Two electrons in an elliptic quantum dot in a magnetic field

Two electrons in a trap with frequencies 1 and 1.2, and a magnetic field of cyclotron frequency 0.5, have the relative Hamiltonian H = p² + ¼[1.0625x² + 1.5025y²] − 0.25L + λ/r on ℝ², in oscillator units, with λ = 6 and L the angular momentum. E₁ ≤ E₂ ≤ … are its singlet levels that are even under inversion.

Bounds, including ρ, are rounded outwards (lower ones down, upper ones up), and the starting bound on E₈ is lowered by a further 0.001. Gaps come from the printed numbers.

At λ = 0 the modes have frequencies ½[√(2.2² + 0.5²) ∓ √(0.2² + 0.5²)], so the levels 0.85879(i + ½) + 1.39731(j + ½), with i + j even, begin with 1.1281 at (0, 0), 2.8456 at (2, 0), 3.3842 at (1, 1), 3.9227 at (0, 2), 4.5632 at (4, 0), 5.1017 at (3, 1), 5.6403 at (2, 2) and 6.1788 at (1, 3). The tangent 6/r ≥ 9/2.32 − 3r²/2.32³ takes 0.9610 off each squared trap frequency, leaving modes 0.1586 and 0.8619. So E₁ ≥ 4.389 from 3.8793 + 0.5 × 0.1586 + 0.5 × 0.8619 and E₂ ≥ 4.706 from 3.8793 + 2.5 × 0.1586 + 0.5 × 0.8619.

Trial functions are rᵏ exp(ilθ) exp(−0.275r²), with θ the angle from the x axis and |l| ≤ k ≤ D, where the two lowest powers of l = 0 enter only as 1 + λr to keep ⟨H²⟩ finite. H sends rᵏ to (l² − k²)rᵏ⁻² + λrᵏ⁻¹ + (1.1k + 1.1 − 0.25l)rᵏ + (0.073125 − 0.11 cos²θ)rᵏ⁺², and between l = −2, 0 and 2, cos²θ has diagonal 1/2, 1/2, 1/2 and couplings 1/4 and 1/4.

Levels rise with λ, and if Eₙ₊₁ ≥ ρ, a state with mean η < ρ and variance σ² proves Eₙ ≥ η − σ²/(ρ − η). So start from E₈ ≥ 6.177, and raise λ while the Ritz value of E₇ (D = 28) stays under that.
λ | Ritz values just below η | η − σ²/(ρ − η) | from here on
0.7 | 3.98, 4.31, 4.82, 5.45 | 6.10202 − (5.75×10⁻²⁷)/(6.177 − 6.10202) | E₇ ≥ 6.102
2 | 3.83, 4.77, 5.09, 5.30 | 6.0482 − (1.1×10⁻²⁶)/(6.102 − 6.0482) | E₆ ≥ 6.048
3.6 | 3.94, 4.56, 5.52, 5.85 | 6.0011 − (7.6×10⁻²⁷)/(6.048 − 6.0011) | E₅ ≥ 6.001
3.9 | 4.11, 4.69, 5.65 | 5.9582 − (7.7×10⁻²⁶)/(6.001 − 5.9582) | E₄ ≥ 5.958
4.5 | 4.42, 4.96 | 5.9137 − (5.6×10⁻²⁷)/(5.958 − 5.9137) | E₃ ≥ 5.913

At λ = 6, take ρ = 5.913. On the lowest two Ritz vectors, each negative eigenvalue μ of H − ρ against (H − ρ)² gives one of Lehmann's lower bounds ρ + 1/μ, from E₂ down. E₁'s gap is relative to its Coulomb shift 4.00.
D | functions | E₂ | E₁ | σ² for E₁ | gap | time
4 | 12 | [5.533, 5.604] | [5.1218, 5.1287] | 0.0046 | 0.17% | 20 ms
6 | 24 | [5.5953, 5.5968] | [5.127393, 5.127465] | 5.6×10⁻⁵ | 0.0018% | 20 ms
8 | 40 | [5.596618, 5.596637] | [5.12745265, 5.12745332] | 5.2×10⁻⁷ | 1.7×10⁻⁵% | 20 ms
12 | 84 | [5.596635176, 5.596635178] | [5.127453230, 5.127453231] | 2.6×10⁻¹¹ | 2.5×10⁻⁸% | 40 ms
Neither 2.8456 nor 4.706 could have served as Temple's ρ for E₁. E₁'s trial state has weights 0.0142, 0.8118, 0.1697, 0.0041 in l = −2, 0, 2, 4, and under 0.0001 in each other l.